The lowest [3,1]G° level of four electrons on a many-valley donor of charge 4, by projecting the repulsion

In an isotropic effective-mass model, four electrons with spin and valley labels are bound to a fixed charge Z = 4. In the continuum and in effective hartree, H = Σᵢ(pᵢ²/2 − 4/rᵢ) + Σᵢ<ⱼ 1/rᵢⱼ. The sector [3,1]G° has an orbital function of Young symmetry [3,1] (three electrons can share an orbital, but not four), L = 4 and odd parity, with multiplets at E₁ ≤ E₂ ≤ …. Enclose E₁.

Bounds and ranges are rounded outwards (lower ends down, upper ends up), with the blocks' levels rounded down. The shares kept and each step's gap come from the printed numbers.

Without repulsion the orbitals lie at −8/n², and [3,1]G° begins with 1s²2p5g (two levels) at −18.32. So E₁ ≥ −18.32. As Z → ∞ the lowest level becomes 1s²2p5g. The hydrogenic Slater integrals of 1s²2p5g, in units of Z, are F⁰ = 5/8 for 1s²; F⁰ = 59/243, G¹ = 112/2187 for 1s2p; F⁰ = 0.04000, G⁴ = 325/3265173504 for 1s5g; F⁰ = 0.03999, F² = 0.002634, G³ = 1.267×10⁻⁴, G⁵ = 8.897×10⁻⁵ for 2p5g.

For a projector P on pair functions, Cauchy–Schwarz gives 1/r₁₂ ≥ P(P r₁₂ P)⁻¹P (Bazley). With a single function this replaces ⟨1/r₁₂⟩ by 1/⟨r₁₂⟩. At Z = 4 the six pairs of 1s²2p5g [3,1]G° are:
pair | number | ⟨1/r₁₂⟩ | ⟨r₁₂⟩ | share kept
1s² [2]S | 1 | F⁰ = 2.500 | 0.5469 | 73%
1s2p [1,1]P° | 1.5000 | F⁰ − G¹/3 = 0.9029 | 1.345 | 82%
1s2p [2]P° | 0.5000 | F⁰ + G¹/3 = 1.039 | 1.277 | 75%
1s5g [1,1]G | 0.1667 | F⁰ − G⁴/9 = 0.1600 | 6.885 | 91%
1s5g [2]G | 1.8333 | F⁰ + G⁴/9 = 0.1600 | 6.885 | 91%
2p5g [1,1]G° | 0.3333 | F⁰ − F²/5 + G³/21 − G⁵/33 = 0.1579 | 6.994 | 91%
2p5g [2]G° | 0.6667 | F⁰ − F²/5 − G³/21 + G⁵/33 = 0.1578 | 6.994 | 91%
Summed over pairs, that keeps 3.77 of a repulsion of 4.85.

Let P cover all pairs from 1s, 2p, 5g, so that an electron outside this set feels no repulsion. Lower all omitted orbitals of each l to the first of them, written for instance ≥3d (Fox). This comparison Hamiltonian splits into blocks. The inner block, with all four in the set, has 22 states, starting at −14.545. The others have infinitely degenerate levels. Here are the lowest few, one for each symmetry of the core, which is named by its largest component:
1s² [2]S + ≥3d, ≥4f: −14.165 − 8/9 − 8/16 ≥ −15.554
1s²5g [2,1]G + ≥3p: −14.195 − 8/9 ≥ −15.084
1s²5g [3]G + ≥3p: −14.195 − 8/9 ≥ −15.084
1s²2p [2,1]P° + ≥6g: −14.659 − 8/36 ≥ −14.882
The first undercuts −14.545, so E₁ ≥ −15.554.

Next we add hydrogenic shells or compact orbitals r^(l+j) exp(−8r), j = 0, 1, …, whose one-electron levels are also replaced by lower bounds. Compact (1,1) means one s and one p in all. At each step E₁ lies above the lesser of the two block columns, and below full CI in the same orbitals, all verified in interval arithmetic. Gaps are relative to 4.136, the best CI energy's rise above −18.32, and times leave out the integrals and the other moves.
step | added | states | inner block's lowest level | lowest other block | CI | gap | seconds | other moves tried, and their gaps
1 | 1s, 2p, 5g | 22 | −14.545 | [2]S + ≥3d, ≥4f at −15.554 | −13.468 | 50% | 0.2 | –
2 | 3p–4p, 3d–4d, 4f, 6g–7g | 7029 | −14.727 | [2,1]P° + ≥8g at −14.841 | −14.019 | 20% | 3.4 | compact (1,1): 41%
3 | compact (1,1) | 10049 | −14.420 | [2,1]P° + ≥8g at −14.534 | −14.083 | 11% | 2.9 | 5d, 8g–9g: 19%
4 | compact (2,2,1) | 19434 | −14.295 | [2,1]P° + ≥8g at −14.409 | −14.150 | 6.3% | 5.5 | 5d, 8g–9g: 9.5%
5 | compact (3,3,2,1) | 48374 | −14.251 | [2,1]P° + ≥8g at −14.364 | −14.174 | 4.6% | 12 | 8g–9g: 5.3%
6 | compact (5,4,3,2) | 106137 | −14.231 | [2,1]P° + ≥8g at −14.345 | −14.184 | 3.9% | 56 | –
Step 2 moves the limiting block's ≥3d to ≥5d and ≥4f to ≥5f, worth 8(1/9 − 1/25 + 1/16 − 1/25) = 0.749, and the bound, now set by [2,1]P° + ≥8g, gains 0.713. The block [2,1]P° + ≥8g still limits the last step. Further shells weren't added, within the limits set on the ladder. Thus −14.345 ≤ E₁ ≤ −14.184, from step 6.

These diagnostics are uncertified, and use unrounded values. The last CI state's repulsion of 3.42 comes mainly from the pair symmetries below. The fourth column is the share that the projection misses in each step's own CI state. The last is how far the lowest inner level, whichever state that then is, falls if this symmetry's repulsion is dropped.
symmetry | pairs | repulsion | missed at steps 1–6 | fall
[2]S | 1.00 | 2.19 | 27%, 26%, 6.3%, 2.8%, 1.9%, 1.5% | 2.30
[1,1]P° | 1.50 | 0.768 | 18%, 3.0%, 2.1%, 1.3%, 0.77%, 0.39% | 0.995
[2]P° | 0.50 | 0.271 | 25%, 4.3%, 3.0%, 1.8%, 1.0%, 0.71% | 1.47
[2]G | 1.83 | 0.121 | 9.2%, 0.75%, 0.75%, 0.76%, 0.76%, 0.76% | 0.171
[2]G° | 0.67 | 0.0438 | 9.4%, 1.4%, 1.4%, 1.4%, 1.4%, 1.3% | 0.0607
[1,1]G° | 0.33 | 0.0219 | 9.4%, 1.4%, 1.4%, 1.4%, 1.4%, 1.3% | 0.0508
In all 0.040 is missed, 83% of it in [2]S pairs, against a last gap of 0.161 that includes a drop of 0.114 to the block [2,1]P° + ≥8g. Traces aside, the CI state (in brackets, the inner block's) has 1.998 (1.998) s, 1.002 (1.002) p and 1.000 (1.000) g electrons, and in unscreened orbitals it includes 33% (30%) 1s²2p6g, 23% (29%) 1s²2p7g, 21% (17%) 1s²3p6g and 14% (16%) 1s²3p7g.

A core with L = 0 and even parity can't couple with a free electron to G°. Separate bounds on the levels of three electrons put the start of the [3,1]G° continuum in [−14.19, −14.17]. The bounds don't show that E₁ lies below the edge, but only that it's bound by at most 0.18. With the inner block's next level in place of its lowest, the best step gives only E₂ ≥ −14.345, which proves no gap above E₁.

Beyond first order, Δ = E₁ + (229/200)Z² − 1.21299Z lies in [−0.877, −0.715]. Projection and CI at other charges give:
Z = 6 (1s, 2p, 3d, 5g–7g + 14 compact): E₁ in [−34.874, −34.481], Δ in [−0.932, −0.538]
Z = 10 (1s, 2p–3p, 5g–8g + 14 compact): E₁ in [−103.261, −103.047], Δ in [−0.891, −0.676]